Ternary alloy on the flattened diamond lattice: how to share the energy among clusters

The infinite flattened diamond lattice has sites (0,0,0), (1,1,1), repeated with periods (0,0,4), (2,0,2) and (0,2,2), with metric R² = 7x² + 7y² + z². Each site holds an atom X, Y or Z. An X or Y has the energy −μ, and a pair of them has V, labelled by its symmetry class and species. Z has no energy.

class | R² | example | pairs per site
1 | 15 | (0,0,0) to (1,1,1) | 2
2 | 16 | (0,0,0) to (0,0,4) | 1

Bound the ground-state energy per site, E₀, for (V₁_XX, V₁_YY, V₁_XY, V₂_XX, V₂_YY, V₂_XY, μ_X, μ_Y) = (10, 2, 1, 7, 2, −2, 14, 8), (5, 3, 3, 5, 3, 2, 8, 7) and (5, 4, 3, 2, 4, 4, 12, 11).

With θ and P the fractions of sites and of ordered pairs that hold those species, the energy per site is E = 2V₁_XX P₁_XX + 2V₁_YY P₁_YY + 4V₁_XY P₁_XY + V₂_XX P₂_XX + V₂_YY P₂_YY + 2V₂_XY P₂_XY − μ_X θ_X − μ_Y θ_Y. If a cluster's energy ε averages to E over its symmetry images, then E₀ ≥ min ε. Equal shares divide each coefficient by the number of such terms in the cluster. Optimized shares, from a linear program, move weight between terms that are congruent under the lattice's symmetries. Consistent marginals also allow differences of congruent products that are not in H, which average to zero too. Every bound is checked exactly on all states. The clusters need not be nested, and a site's letter also stands for its value.

sites | cluster | terms in θ_X, θ_Y, P₁_XX, P₁_YY, P₁_XY, P₂_XX, P₂_YY, P₂_XY | states up to symmetry
4 | a (0,0,0), b (1,1,1), c (0,0,4), d (1,1,5) | 4, 4, 2, 2, 4, 2, 2, 4 | 45
5 | a (0,0,0), b (1,1,1), c (2,0,2), d (0,0,4), e (1,1,5) | 5, 5, 3, 3, 6, 2, 2, 4 | 243
6 | a (0,0,0), b (2,2,0), c (1,1,1), d (0,0,4), e (2,2,4), f (1,1,5) | 6, 6, 4, 4, 8, 3, 3, 6 | 405

For (10, 2, 1, 7, 2, −2, 14, 8), take species X where z ≡ 0, 2 mod 5; otherwise species Y (10-site cell). Its moments (θ_X, θ_Y, P₁_XX, P₁_YY, P₁_XY, P₂_XX, P₂_YY, P₂_XY) are (2/5, 3/5, 0, 1/5, 2/5, 0, 1/5, 2/5), so E₀ ≤ −46/5. The table gives a lowest state of each cluster under equal shares, and its lower bounds. Gaps, in brackets, are relative to the ordering energy (a uniformly random configuration’s energy minus this one’s), −11/3 + 46/5 = 83/15. An entry “same” repeats the bound to its left.

sites | lowest state | equal | optimized | marginals
4 | XYYX | −11 (33%) | same | same
5 | XYXYX | −58/5 (43%) | −11 (33%) | −46/5
6 | XXYYYX | −11 (33%) | same | same

So E₀ = −46/5. On 5 sites equal shares pick XYXYX, which, averaged over the cluster's symmetries, gives ⟨bʸcˣ⟩ = 1 but ⟨dˣeʸ⟩ = 0 (aˣ is 1 if a holds X, and otherwise 0), although these are congruent. On 5 sites optimized shares still allow XYXYX (1/2) and YXYXY (1/2), which give ⟨aˣcʸ⟩ = 0 but ⟨cˣdʸ⟩ = 1/2.

For (5, 3, 3, 5, 3, 2, 8, 7), take species X where z ≡ 0, 2 mod 5; otherwise species Z (10-site cell). Its moments are (2/5, 0, 0, 0, 0, 0, 0, 0), so E₀ ≤ −16/5. Gaps, in brackets, are relative to the ordering energy, −5/9 + 16/5 = 119/45.

sites | lowest state | equal | optimized | marginals
4 | ZXXZ | −4 (30%) | same | same
5 | XZXZX | −24/5 (61%) | −4 (30%) | −16/5
6 | ZZXXXZ | −4 (30%) | same | same

So E₀ = −16/5. On 5 sites equal shares pick XZXZX, which gives ⟨dˣ⟩ = 0 but ⟨eˣ⟩ = 1. On 5 sites optimized shares still allow ZXZXZ (1/2) and XZXZX (1/2), which give ⟨aˣcˣ⟩ = 1/2 but ⟨cˣdˣ⟩ = 0.

For (5, 4, 3, 2, 4, 4, 12, 11), take species Y where z ≡ 0, 2 mod 8; species X for 3, 5, 7; otherwise species Z (8-site cell). Its moments are (3/8, 1/4, 0, 0, 1/8, 1/4, 0, 0), so E₀ ≤ −21/4. Gaps, in brackets, are relative to the ordering energy, −25/9 + 21/4 = 89/36.

sites | lowest state | equal | optimized | marginals
4 | ZXXZ | −6 (30%) | same | same
5 | XZXZX | −36/5 (79%) | −6 (30%) | −21/4
6 | XXZXXZ | −20/3 (57%) | −6 (30%) | same

So E₀ = −21/4.

The linear programs for the two largest clusters took 0.1 s on 5 sites and 0.1 s on 6 sites.